Bounds on the charge dispersion of a superconducting island with Josephson energy 4 cos φ − 2 cos 2φ + 10 cos 3φ − 20 cos 6φ

A superconducting island has H = 4(n − g)² + V in units of its charging energy e²/2C, with V = 4 cos φ − 2 cos 2φ + 10 cos 3φ − 20 cos 6φ. The phase φ has period 2π, and n = −i d/dφ counts Cooper pairs, with no cut-off. The offset charge is g. Bound the charge dispersion, Δ, which is the ground energy at g = ½ minus that at g = 0.

Bounds, including derived ones, are rounded outwards (lower ones down, upper ones up). The relative width of Δ's interval comes from the printed numbers.

Gauging g away makes ψ periodic at g = 0 and antiperiodic at g = ½. Let E₀ be the lowest periodic level, and E₊ and E₋ the lowest even and odd antiperiodic ones, so that Δ = min(E₊, E₋) − E₀. In z = cos φ, V = −640z⁶ + 960z⁴ + 40z³ − 364z² − 26z + 22. Each of these states has the sign of a known function G, so μₜ = ∫zᵗ Gψ dφ are moments of a positive measure (Handy and Bessis). Write (H − E)Gh = GR, with primes for d/dz. Then ∫GRψ = 0 for h = zᵗ is their recursion, and their Hankel minors are nonnegative.
For E₀, with G = 1 and μ₀ = 1:
  R = (4z² − 4)h″ + 4zh′ + (−640z⁶ + 960z⁴ + 40z³ − 364z² − 26z + 22 − E)h
  −640μₜ₊₆ + 960μₜ₊₄ + 40μₜ₊₃ − 364μₜ₊₂ − 26μₜ₊₁ + [2(2t² + 11) − E]μₜ − 4t(t − 1)μₜ₋₂ = 0
  μ₆ = (22 − E − 26μ₁ − 364μ₂ + 40μ₃ + 960μ₄)/640
  μ₇ = (26μ₁ − Eμ₁ − 26μ₂ − 364μ₃ + 40μ₄ + 960μ₅)/640
  μ₈ = (50 − 3E − 78μ₁ − 1016μ₂ − 2Eμ₂ + 68μ₃ + 2152μ₄ + 80μ₅)/1280
  μ₄μ₆ − μ₅² = (22μ₄ − Eμ₄ − 26μ₁μ₄ − 364μ₂μ₄ + 40μ₃μ₄ + 960μ₄² − 640μ₅²)/640 ≥ 0
For E₊, with G = cos(φ/2) and μ₀ = 1:
  R = (4z² − 4)h″ + (8z − 4)h′ + (−640z⁶ + 960z⁴ + 40z³ − 364z² − 26z + 23 − E)h
  −640μₜ₊₆ + 960μₜ₊₄ + 40μₜ₊₃ − 364μₜ₊₂ − 26μₜ₊₁ + [(4t² + 4t + 23) − E]μₜ − 4tμₜ₋₁ − 4t(t − 1)μₜ₋₂ = 0
  μ₆ = (23 − E − 26μ₁ − 364μ₂ + 40μ₃ + 960μ₄)/640
  μ₇ = (−4 + 31μ₁ − Eμ₁ − 26μ₂ − 364μ₃ + 40μ₄ + 960μ₅)/640
  μ₈ = (53 − 3E − 94μ₁ − 998μ₂ − 2Eμ₂ + 68μ₃ + 2152μ₄ + 80μ₅)/1280
  μ₄μ₆ − μ₅² = (23μ₄ − Eμ₄ − 26μ₁μ₄ − 364μ₂μ₄ + 40μ₃μ₄ + 960μ₄² − 640μ₅²)/640 ≥ 0
For E₋, with G = sin(φ/2) and μ₀ = 1:
  R = (4z² − 4)h″ + (8z + 4)h′ + (−640z⁶ + 960z⁴ + 40z³ − 364z² − 26z + 23 − E)h
  −640μₜ₊₆ + 960μₜ₊₄ + 40μₜ₊₃ − 364μₜ₊₂ − 26μₜ₊₁ + [(4t² + 4t + 23) − E]μₜ + 4tμₜ₋₁ − 4t(t − 1)μₜ₋₂ = 0
  μ₆ = (23 − E − 26μ₁ − 364μ₂ + 40μ₃ + 960μ₄)/640
  μ₇ = (4 + 31μ₁ − Eμ₁ − 26μ₂ − 364μ₃ + 40μ₄ + 960μ₅)/640
  μ₈ = (53 − 3E − 62μ₁ − 998μ₂ − 2Eμ₂ + 68μ₃ + 2152μ₄ + 80μ₅)/1280
  μ₄μ₆ − μ₅² = (23μ₄ − Eμ₄ − 26μ₁μ₄ − 364μ₂μ₄ + 40μ₃μ₄ + 960μ₄² − 640μ₅²)/640 ≥ 0

An h with R > 0 contradicts this, and so excludes E. For G = 1 and E = −2.5,
  h = −z⁸ + z⁷ + 1.8z⁶ − 1.1z⁵ − 1.34z⁴ + 0.2z³ + 0.22z² + 0.29z + 0.076
  h′ = −8z⁷ + 7z⁶ + 10.8z⁵ − 5.5z⁴ − 5.36z³ + 0.6z² + 0.44z + 0.29
  h″ = −56z⁶ + 42z⁵ + 54z⁴ − 22z³ − 16.08z² + 1.2z + 0.44
  R = 640z¹⁴ − 640z¹³ − 2112z¹² + 1624z¹¹ + 2989.6z¹⁰ − 1450z⁹ − 2432.9z⁸ + 526.9z⁷ + 1214.22z⁶ − 55.71z⁵ − 335.31z⁴ − 8.14z³ + 38.026z² + 1.489z + 0.102
R is positive for −1 < z < 1, with minimum 0.030 at z ≈ −0.957. Here h changes sign at z ≈ −0.287. Kept only where h < 0, so that hR < 0, the test function is a trial state of energy below E, so E₀ < −2.5.
For G = sin(φ/2) and E = −10,
  h = z⁸ − z⁶ − 0.3z⁵ − 0.2z⁴ + 0.37z² + 0.19z + 0.238
  h′ = 8z⁷ − 6z⁵ − 1.5z⁴ − 0.8z³ + 0.74z + 0.19
  h″ = 56z⁶ − 30z⁴ − 6z³ − 2.4z² + 0.74
  R = −640z¹⁴ + 1600z¹² + 232z¹¹ − 1196z¹⁰ − 354z⁹ + 244.2z⁸ + 37.6z⁷ − 141.52z⁶ + 132.5z⁵ + 192.8z⁴ − 48.46z³ − 60.882z² + 4.562z + 5.654
R is positive for −1 < z < 1, with minimum 0.037 at z ≈ −0.849. As h > 0 too, the local energy E + R/h exceeds E, and E₋ > −10 (Barta).
The table has the best bounds found as more moments are used, each with an exactly checked h. Diagonalization guides the search for E.

moments up to | E₀ | E₊ | E₋ | Δ | seconds
z⁶ | [−36.2, 23.3] | [−35.1, 24.1] | [−35.2, 24.1] | ≤ 60.3 | 0.1
z⁸ | [−29.2, 19.0] | [−27.9, 23.6] | [−28.1, 19.0] | ≤ 48.2 | 0.1
z¹⁰ | [−24.1, 17.9] | [−17.8, 22.9] | [−23.2, 17.6] | ≤ 41.7 | 0.1
z¹² | [−12.6, 2.8] | [−4.2, 4.2] | [−11.9, 1.0] | ≤ 13.6 | 0.1
z¹⁶ | [−8.3, −5.3] | [−1.6, 1.4] | [−8.0, −5.6] | ≤ 2.7 | 0.2
z²⁰ | [−6.98, −6.77] | [−0.25, −0.13] | [−6.93, −6.79] | ≤ 0.19 | 0.3
z²⁴ | [−6.880, −6.867] | [−0.1880, −0.1844] | [−6.8635, −6.8569] | [0.0035, 0.0231] | 0.5
z²⁸ | [−6.87375, −6.87330] | [−0.18643, −0.18600] | [−6.86041, −6.86011] | [0.01289, 0.01364] | 0.7
z³² | [−6.873530, −6.873518] | [−0.1862238, −0.1862174] | [−6.8602630, −6.8602566] | [0.0132550, 0.0132734] | 1

The last interval for Δ has a width of 0.0014 times its midpoint. At g = ½ the ground state is odd about φ = 0 in this gauge, and the first excitation energy lies in [6.6740328, 6.6740456].

The same method gives Δ as the capacitance is scaled, with V and the unit of energy kept. The factor 3 was not tried, as diagonalization gives too small a Δ there.

factor | Δ
0.5 | [0.41126, 0.41138]
1 | [0.0132550, 0.0132734]
2 | [0.00001792, 0.00001805]